Bounds on the charge dispersion of a superconducting island with Josephson energy −30 cos φ − 2 cos 2φ − 1.6 cos 3φ + 6 cos 6φ

A superconducting island has H = 4(n − g)² + V in units of its charging energy e²/2C, with V = −30 cos φ − 2 cos 2φ − 1.6 cos 3φ + 6 cos 6φ. The phase φ has period 2π, and n = −i d/dφ counts Cooper pairs, with no cut-off. The offset charge is g. Bound the charge dispersion, Δ, which is the ground energy at g = ½ minus that at g = 0.

Bounds, including derived ones, are rounded outwards (lower ones down, upper ones up). The relative width of Δ's interval comes from the printed numbers.

Gauging g away makes ψ periodic at g = 0 and antiperiodic at g = ½. Let E₀ be the lowest periodic level, and E₊ and E₋ the lowest even and odd antiperiodic ones, so that Δ = min(E₊, E₋) − E₀. In z = cos φ, V = 192z⁶ − 288z⁴ − 6.4z³ + 104z² − 25.2z − 4. Each of these states has the sign of a known function G, so μₜ = ∫zᵗ Gψ dφ are moments of a positive measure (Handy and Bessis). Write (H − E)Gh = GR, with primes for d/dz. Then ∫GRψ = 0 for h = zᵗ is their recursion, and their Hankel minors are nonnegative.
For E₀, with G = 1 and μ₀ = 1:
  R = (4z² − 4)h″ + 4zh′ + (192z⁶ − 288z⁴ − 6.4z³ + 104z² − 25.2z − 4 − E)h
  192μₜ₊₆ − 288μₜ₊₄ − 6.4μₜ₊₃ + 104μₜ₊₂ − 25.2μₜ₊₁ + [4(t + 1)(t − 1) − E]μₜ − 4t(t − 1)μₜ₋₂ = 0
  μ₆ = (20 + 5E + 126μ₁ − 520μ₂ + 32μ₃ + 1440μ₄)/960
  μ₇ = (5Eμ₁ + 126μ₂ − 520μ₃ + 32μ₄ + 1440μ₅)/960
  μ₈ = (140 + 15E + 378μ₁ − 1680μ₂ + 10Eμ₂ + 348μ₃ + 3280μ₄ + 64μ₅)/1920
  μ₄μ₆ − μ₅² = (20μ₄ + 5Eμ₄ + 126μ₁μ₄ − 520μ₂μ₄ + 32μ₃μ₄ + 1440μ₄² − 960μ₅²)/960 ≥ 0
For E₊, with G = cos(φ/2) and μ₀ = 1:
  R = (4z² − 4)h″ + (8z − 4)h′ + (192z⁶ − 288z⁴ − 6.4z³ + 104z² − 25.2z − 3 − E)h
  192μₜ₊₆ − 288μₜ₊₄ − 6.4μₜ₊₃ + 104μₜ₊₂ − 25.2μₜ₊₁ + [(2t + 3)(2t − 1) − E]μₜ − 4tμₜ₋₁ − 4t(t − 1)μₜ₋₂ = 0
  μ₆ = (15 + 5E + 126μ₁ − 520μ₂ + 32μ₃ + 1440μ₄)/960
  μ₇ = (20 − 25μ₁ + 5Eμ₁ + 126μ₂ − 520μ₃ + 32μ₄ + 1440μ₅)/960
  μ₈ = (125 + 15E + 458μ₁ − 1770μ₂ + 10Eμ₂ + 348μ₃ + 3280μ₄ + 64μ₅)/1920
  μ₄μ₆ − μ₅² = (15μ₄ + 5Eμ₄ + 126μ₁μ₄ − 520μ₂μ₄ + 32μ₃μ₄ + 1440μ₄² − 960μ₅²)/960 ≥ 0
For E₋, with G = sin(φ/2) and μ₀ = 1:
  R = (4z² − 4)h″ + (8z + 4)h′ + (192z⁶ − 288z⁴ − 6.4z³ + 104z² − 25.2z − 3 − E)h
  192μₜ₊₆ − 288μₜ₊₄ − 6.4μₜ₊₃ + 104μₜ₊₂ − 25.2μₜ₊₁ + [(2t + 3)(2t − 1) − E]μₜ + 4tμₜ₋₁ − 4t(t − 1)μₜ₋₂ = 0
  μ₆ = (15 + 5E + 126μ₁ − 520μ₂ + 32μ₃ + 1440μ₄)/960
  μ₇ = (−20 − 25μ₁ + 5Eμ₁ + 126μ₂ − 520μ₃ + 32μ₄ + 1440μ₅)/960
  μ₈ = (125 + 15E + 298μ₁ − 1770μ₂ + 10Eμ₂ + 348μ₃ + 3280μ₄ + 64μ₅)/1920
  μ₄μ₆ − μ₅² = (15μ₄ + 5Eμ₄ + 126μ₁μ₄ − 520μ₂μ₄ + 32μ₃μ₄ + 1440μ₄² − 960μ₅²)/960 ≥ 0

An h with R > 0 contradicts this, and so excludes E. For G = 1 and E = −22,
  h = z⁶ − z⁵ − 0.5z⁴ + 0.2z³ − 0.36z + 0.08
  h′ = 6z⁵ − 5z⁴ − 2z³ + 0.6z² − 0.36
  h″ = 30z⁴ − 20z³ − 6z² + 1.2z
  R = 192z¹² − 192z¹¹ − 384z¹⁰ + 320z⁹ + 254.4z⁸ − 252.72z⁷ + 149.28z⁶ + 19.08z⁵ − 186.776z⁴ + 52.848z³ + 41.392z² − 14.736z + 1.44
R is positive for −1 < z < 1, with minimum 0.073 at z ≈ 0.756. Here h changes sign at z ≈ 0.224. Kept only where h < 0, so that hR < 0, the test function is a trial state of energy below E, so E₀ < −22.
For G = cos(φ/2) and E = −25.6,
  h = −z⁶ + 2z⁴ − 0.7z³ + 0.2z² + 0.3
  h′ = −6z⁵ + 8z³ − 2.1z² + 0.4z
  h″ = −30z⁴ + 24z² − 4.2z + 0.4
  R = −192z¹² + 672z¹⁰ − 128z⁹ − 641.6z⁸ + 214z⁷ + 21.88z⁶ − 100.48z⁵ + 277.24z⁴ − 88.38z³ − 47.08z² + 7.64z + 5.18
R is positive for −1 < z < 1, with minimum 0.044 at z ≈ 0.952. As h > 0 too, the local energy E + R/h exceeds E, and E₊ > −25.6 (Barta).
The table has the best bounds found as more moments are used, each with an exactly checked h. Diagonalization guides the search for E.

moments up to | E₀ | E₊ | E₋ | Δ | seconds
z⁶ | [−34.2, 35.7] | [−33.2, 37.0] | [−33.3, 37.0] | ≤ 71.2 | 0.1
z⁸ | [−29.7, −14.1] | [−29.5, −18.2] | [−18.6, 3.5] | ≤ 11.5 | 0.2
z¹⁰ | [−29.2, −19.2] | [−28.6, −19.7] | [−11.3, −1.8] | ≤ 9.5 | 0.2
z¹² | [−25.6, −22.4] | [−25.2, −23.3] | [−10.4, −3.3] | ≤ 2.3 | 0.2
z¹⁶ | [−24.33, −24.16] | [−24.31, −24.18] | [−8.14, −8.02] | ≤ 0.15 | 0.3
z²⁰ | [−24.2495, −24.2478] | [−24.24906, −24.24817] | [−8.082, −8.0710] | ≤ 0.00133 | 0.5
z²⁴ | [−24.24872, −24.24857] | [−24.248668, −24.248592] | [−8.07579, −8.07553] | ≤ 0.000128 | 0.7
z²⁸ | [−24.2486486, −24.2486469] | [−24.2486290, −24.2486277] | [−8.0756758, −8.0756745] | [0.0000179, 0.0000209] | 1
z³² | [−24.2486477620, −24.2486477521] | [−24.2486283773, −24.2486283743] | [−8.075675132, −8.075675084] | [0.0000193748, 0.0000193877] | 2

The last interval for Δ has a width of 6.7×10⁻⁴ times its midpoint. At g = ½ the ground state is even about φ = 0 in this gauge, and the first excitation energy lies in [16.1729532423, 16.1729532933].

The same method gives Δ as the capacitance is scaled, with V and the unit of energy kept. The factors 2 and 3 were not tried, as diagonalization gives too small a Δ there.

factor | Δ
0.5 | [0.00271995, 0.00272050]
1 | [0.0000193748, 0.0000193877]